Casimir bounds for Mn₁₄ as a ring of 14 with third-neighbour bonds

All 14 sites are Mn³⁺ (s = 2). H = Σ J Sᵢ·Sⱼ over 28 bonds (model values, cm⁻¹):
J = 20 on 1–4, 1–12, 2–5, 2–13, 3–6, 3–14, 4–7, 5–8, 6–9, 7–10, 8–11, 9–12, 10–13, 11–14
J = −8 on 1–2, 1–14, 2–3, 3–4, 4–5, 5–6, 6–7, 7–8, 8–9, 9–10, 10–11, 11–12, 12–13, 13–14
Bound E₀, the lowest of its 6.1×10⁹ energies, by splitting H into solvable pieces.

Bounds are rounded outwards (lower ones down, upper ones up). Gaps, the slack and its shares come from the printed numbers.

If H is a sum of pieces, E₀ is at least the sum of their lowest eigenvalues. S(A) sums the spins on the sites A, so S(A)² = Σ s(s+1) + 2Σ Sᵢ·Sⱼ. Two such spins of sizes a and b, coupled to c (written a ⊗ b → c), have S(A)·S(B) = [c(c+1) − a(a+1) − b(b+1)]/2. Images are under the 28 symmetries generated by (2 14)(3 13)(4 12)(5 11)(6 10)(7 9) and (1 2 3 4 5 6 7 8 9 10 11 12 13 14).

Minimizing each bond, E₀ ≥ −14×8×2×2 − 14×20×2×(2 + 1) = −2128. That would need S₁·S(4,12) = −2×6 = −12, below its minimum −10.

A star is a site with some of its neighbours. A linear program shares the couplings among stars:
  10 S₁·S(4,12) ≥ −10×2×(4 + 1) = −100 [14 images]
  −8 S₁·S₂ ≥ −8×2×2 = −32 [14 images]
Pairs in several pieces get their full J: 2×10 = 20 on 1–4 (and pairs equivalent by symmetry). So E₀ ≥ −14×100 − 14×32 = −1848. Bicliques such as S(1,3)·S(2,4,14) gain nothing.

S(A)², S(B)² and S(A)·S(B) commute, so mixed pieces are solvable too, bonded or not:
  −0.1 S₁·S(2,5,6,8,9) + 0.025 S(2,5,6,8,9)² is least at 2 ⊗ 4 → 6: −0.1×8 + 0.025×20 = −0.3 [28 images]
  −1.3 S₁·S(2,5,7,8,9) + 0.275 S(2,5,7,8,9)² is least at 2 ⊗ 4 → 6: −1.3×8 + 0.275×20 = −4.9 [28 images]
  −1.85 S(1,8)·S(2,7,10,13) + 0.3 S(1,8)² + 1.4 S(2,7,10,13)² is least at 4 ⊗ 2 → 6: −1.85×8 + 0.3×20 + 1.4×6 = −0.4 [14 images]
  0.75 S(1,8)·S(4,5,11,12) + 0.6 S(1,8)² + 0.2 S(4,5,11,12)² is least at 4 ⊗ 7 → 3: 0.75×(−32) + 0.6×20 + 0.2×56 = −0.8 [7 images]
  −2.15 S₁·S(2,14) + 0.7 S(2,14)² is least at 2 ⊗ 3 → 5: −2.15×6 + 0.7×12 = −4.5 [14 images]
  3.8 S₁·S(4,12) + 0.95 S(4,12)² is least at 2 ⊗ 4 → 2: 3.8×(−10) + 0.95×20 = −19 [14 images]
Pairs in several pieces get their full J: 4×0.55 + 0.4 + 4×0.05 − 2×0.1 − 2×1.3 − 2×1.85 − 2×2.15 = −8 on 1–2; 1.4 + 4×0.55 + 2×0.05 − 2×1.85 = 0 on 1–3; 2×3.8 + 3×2.8 + 2×0.75 + 4×0.55 + 6×0.05 = 20 on 1–4; 2×0.75 + 2×0.55 + 4×0.05 − 2×0.1 − 2×1.3 = 0 on 1–5; 2.8 + 2×0.55 − 2×0.1 − 2×1.85 = 0 on 1–6; 2×2.8 + 1.9 + 2×0.55 + 0.4 + 2×0.05 − 2×0.1 − 4×1.3 − 2×1.85 = 0 on 1–7; 1.2 + 2×0.6 + 4×0.55 + 2×0.4 + 4×0.05 − 4×0.1 − 4×1.3 = 0 on 1–8 (and pairs equivalent by symmetry). Subtract the squares' s(s+1) terms, 189×6 = 1134. So E₀ ≥ −28×0.3 − 28×4.9 − 14×0.4 − 7×0.8 − 14×4.5 − 14×19 − 1134 = −1619.8.

Any state's mean energy bounds E₀ from above. A collinear state with 2, 3, 4, 8, 9, 10 down frustrates 1–2, 1–12, 4–5, 7–8, 10–11, 11–14 and gives −12×80 − 10×32 + 4×32 + 2×80 = −992. In a coupled state Sᵢ acts as gᵢS(A) (projection theorem), with g = 1 at first. Joining A to B adds the energy K times the product S(A)·S(B), where K = Σ J gᵢgⱼ over the bonds between them:
  Align S(2,8) to 4: g = 1/2.
  Align S(3,9) to 4: g = 1/2.
  Align S(4,10) to 4: g = 1/2.
  Align S(5,12,13) to 6: g = 1/3, inner bonds −8×4 = −32.
  S₁₁ with S₁₄, 2 ⊗ 2 → 2: product (6 − 6 − 6)/2 = −3, K = 20, energy −60; g scales by 1/2 and 1/2.
  S(4,10) with S₇, 4 ⊗ 2 → 2: product (6 − 20 − 6)/2 = −10, K = 2×20×(1/2) = 20, energy −200; g scales by (20 − 10)/6 = 5/3 and −2/3.
  S₁ with S(4,7,10), 2 ⊗ 2 → 2: product (6 − 6 − 6)/2 = −3, K = 20×(5/6) = 50/3, energy −50; g scales by 1/2 and 1/2.
  S(5,12,13) with S(11,14), 6 ⊗ 2 → 8: product (72 − 42 − 6)/2 = 12, K = −2×8×(1/3)×(1/2) = −8/3, energy −32; g scales by (42 + 12)/72 = 3/4 and 1/4.
  S(2,8) with S(5,11,12,13,14), 4 ⊗ 8 → 4: product (20 − 20 − 72)/2 = −36, K = 3×20×(1/4)×(1/2) + 20×(1/8)×(1/2) = 8.75, energy −315; g scales by (20 − 36)/20 = −4/5 and 9/5.
  S(2,5,8,11,12,13,14) with S₆, 4 ⊗ 2 → 6: product (42 − 20 − 6)/2 = 8, K = −8×(9/20) = −3.6, energy −28.8; g scales by (20 + 8)/42 = 2/3 and 1/3.
  S(2,5,6,8,11,12,13,14) with S(3,9), 6 ⊗ 4 → 2: product (6 − 42 − 20)/2 = −28, K = −2×8×(−4/15)×(1/2) + 2×20×(1/3)×(1/2) + 20×(3/10)×(1/2) + 20×(3/20)×(1/2) = 13.3, energy −372.4; g scales by (42 − 28)/6 = 7/3 and −4/3.
  S(1,4,7,10) with S(2,3,5,6,8,9,11,12,13,14), 2 ⊗ 2 → 0: product (0 − 6 − 6)/2 = −6, K = 2063/135, energy −4126/45.
So E₀ ≤ −2×32 − 60 − 200 − 50 − 315 − 28.8 − 372.4 − 4126/45 = −10637/9, with S = 0.

method | certified E₀ | relative gap to −1464.3
28 bonds | ≥ −2128.0 | 45%
+ 154 stars | ≥ −1848.0 | 26%
+ 42 bicliques | ≥ −1848.0 | 26%
105 pieces as above | ≥ −1619.8 | 11%
best mixed pieces found on pairs, ≤ 6 connected sites, stars or bicliques (<0.1 s) | ≥ −1616.8 | 10%
SDP, ⟨O†O⟩ ≥ 0 for O linear in the spins (7 moments, <0.1 s) | ≥ −1932.7 | 32%
SDP, O quadratic (194 moments, 0.2 s) | ≥ −1494.1 | 2.0%
collinear | ≤ −992.0 | 32%
coupled | ≤ −1181.8 | 19%
matrix-product state (80 multiplets kept, S = 0, 4 s) | ≤ −1464.3 | 0

Uncertified ⟨Sᵢ·Sⱼ⟩, averaged over images, in the matrix-product state (coupled state in brackets): 2.32 (1.49) on 1–2, −4.30 (−3.62) on 1–4. The last split's slack, −1464.3 + 1619.8 = 155.5, divides among its pieces by how far their means in that state (from unrounded correlations) exceed their minima:
piece | mean | minimum | share with images
−1.85 S(1,8)·S(2,7,10,13) + 0.3 S(1,8)² + 1.4 S(2,7,10,13)² | 3.4 | −0.4 | 34%
−1.3 S₁·S(2,5,7,8,9) + 0.275 S(2,5,7,8,9)² | −3.47 | −4.9 | 26%
3.8 S₁·S(4,12) + 0.95 S(4,12)² | −16.75 | −19 | 20%
−2.15 S₁·S(2,14) + 0.7 S(2,14)² | −2.9 | −4.5 | 14%
0.75 S(1,8)·S(4,5,11,12) + 0.6 S(1,8)² + 0.2 S(4,5,11,12)² | −0.23 | −0.8 | 3%
−0.1 S₁·S(2,5,6,8,9) + 0.025 S(2,5,6,8,9)² | −0.16 | −0.3 | 3%